Ten s and d bosons between the U(5), O(6) and SU(3) limits: the lowest L = 2 level

In the interacting boson model of a nucleus, ten bosons occupy one s and five d states. With n_d the number of d bosons, d̃_m = (−1)^m d_(−m) and T_k = [d† × d̃] coupled to rank k,
H = 80 n_d − Q·Q − 2 T₃·T₃, Q = d†s + s†d̃ − 0.6 (√7/2) T₂,
in units of the quadrupole strength. Bound E, the lowest energy with angular momentum L = 2.

After allowing for any numerical error, bounds are rounded outwards (lower ones down, upper ones up), and gaps come from the printed numbers. In the pair matrices, diagonal elements are rounded down, and the others away from zero.

Q = 0.4 Q′ + 0.6 Q″ mixes generators of O(6) and SU(3), so Q·Q = 0.4 Q′·Q′ + 0.6 Q″·Q″ − 0.42 T₂·T₂. In the labels σ of O(6) and τ of O(5), Q′·Q′ = σ(σ + 4) − τ(τ + 3), while Q″·Q″ = C/2 − 3L(L + 1)/8 with the SU(3) Casimir C = λ² + μ² + λμ + 3λ + 3μ, and T₂·T₂ = [4n_d(n_d + 5) − 4τ(τ + 3) + L(L + 1)]/14. Also T₃·T₃ = τ(τ + 3)/2 − L(L + 1)/10. So at L = 2, H = f − 0.4 σ(σ + 4) − 0.3 C, with f = 80.6 n_d + 0.12 n_d² − 0.72 τ(τ + 3) + 2.73, and E is at least the sum of the parts' minima. This L allows τ = 1, 2, 4, 5, 7, … with n_d = τ, τ + 2, …, and f is least at n_d = 1, τ = 1. With σ ≤ 10 and C ≤ 20·23 (at λ = 20, μ = 0), E ≥ 80.57 − 56 − 138 ≥ −113.43. The first two parts both conserve τ, and together are tridiagonal in n_d, since σ(σ + 4) = 10·14 − P†P with P = d̃·d̃ − s². At τ = 1 the diagonal is (53.37, 209.13, 372.25, 542.73, 720.57) and the off-diagonal −0.4·(√1008, √1512, √1320, √624), with no eigenvalue below 52.33. Next, τ = 2 has none below 122.60, τ = 4 none below 262.14 and τ = 5 none below 331.36, nor do the remaining τ. So E ≥ 52.33 − 138 ≥ −85.67.

H is also a sum over 45 pairs, once one-body terms are shared among 9 partners. On the pair states (s², d²) of spin 0, (sd, d²) of spin 2 and d² of spin 4, the pair Hamiltonian, rounded so that its lowest eigenvalues can only fall, is [−1.1112, −4.4722; −4.4722, 21.1333], [5.8411, 2.245; 2.245, 13.8633] and 16.0333, with lowest eigenvalues ≥ −1.9767, 5.2555 and 16.0333. So E ≥ 45·(−1.9767) ≥ −88.96. Fixing ⟨L·L⟩ = 6 gives −59.69. That optimum is no state, since its unrounded moments give ⟨T₃·T₃⟩ ≈ −0.57.

Squares of one-body operators can't be negative, so they can be subtracted from H first, as can any multiple of L·L − 6, which vanishes in this sector. The best choice, rounded, is O₁†·O₁ + 1.728 (L·L − 6), with O₁ = −0.31 d†s + 2.26 s†d̃ + 0.15 (√7/2) T₂. The pair matrices become [−0.9875, −1.339; −1.339, 38.5732], [−0.9095, 1.6978; 1.6978, 21.0308] and −1.0306, with lowest eigenvalues ≥ −1.0328, −1.0402 and −1.0306. So E ≥ 45·(−1.0402) ≥ −46.81. Unrounded, the bound is −46.48. Reoptimized, it falls to −56.61 without the squares of rank 2, while any other one kind can be left out to these digits.

The lowest L = 2 states of the three symmetry limits, and diagonalization (189 states), give upper bounds. The relaxations' moments are uncertified.
source | bound on E | ⟨n_d⟩ | ⟨n_d²⟩ | ⟨Q·Q⟩ | ⟨T₃·T₃⟩
U(5) vibrator | ≤ 12.58 | 1.00 | 1.00 | 64.63 | 1.40
O(6) γ-soft rotor | ≤ 195.85 | 4.27 | 20.96 | 143.17 | 1.40
SU(3) rotor | ≤ 321.73 | 6.37 | 42.96 | 174.73 | 6.51
diagonalization | ≤ 4.34 | 1.12 | 1.49 | 82.68 | 1.45
with squares (30 ms) | ≥ −46.48 | 0.23 | 1.66 | 64.60 | 0.32
pairs and L·L (20 ms) | ≥ −59.69 | 0.37 | 3.68 | 90.25 | −0.57
So −46.48 ≤ E ≤ 4.34, with the lower bound from the unrounded squares, which aren't printed. Relative to the quadrupole energy 82.68, the gaps are 142% for the separate Casimirs, 109% for the tridiagonal bound, 77% for pairs with ⟨L·L⟩ fixed and 61% with squares. Those last two fix only the mean of L·L, and mixing 1/70 of the true L = 20 level into the L = 0 one meets that at the energy (1/70)·721.50 + (69/70)·(−56.75) ≈ −45.63, which no positivity condition could exclude.

Two lower bounds and the upper bound, for even L up to 8:
L | tridiagonal | with squares | E ≤
0 | −158.95 | −56.81 | −56.75
2 | −85.67 | −46.48 | 4.34
4 | −9.03 | −22.24 | 68.92
6 | 70.92 | 15.96 | 137.21
8 | 154.17 | 69.31 | 209.29
E(2) − E(0) lies between 10.27 and 61.15, and the ratio [E(4) − E(0)]/[E(2) − E(0)] between 0.78 and 12.24.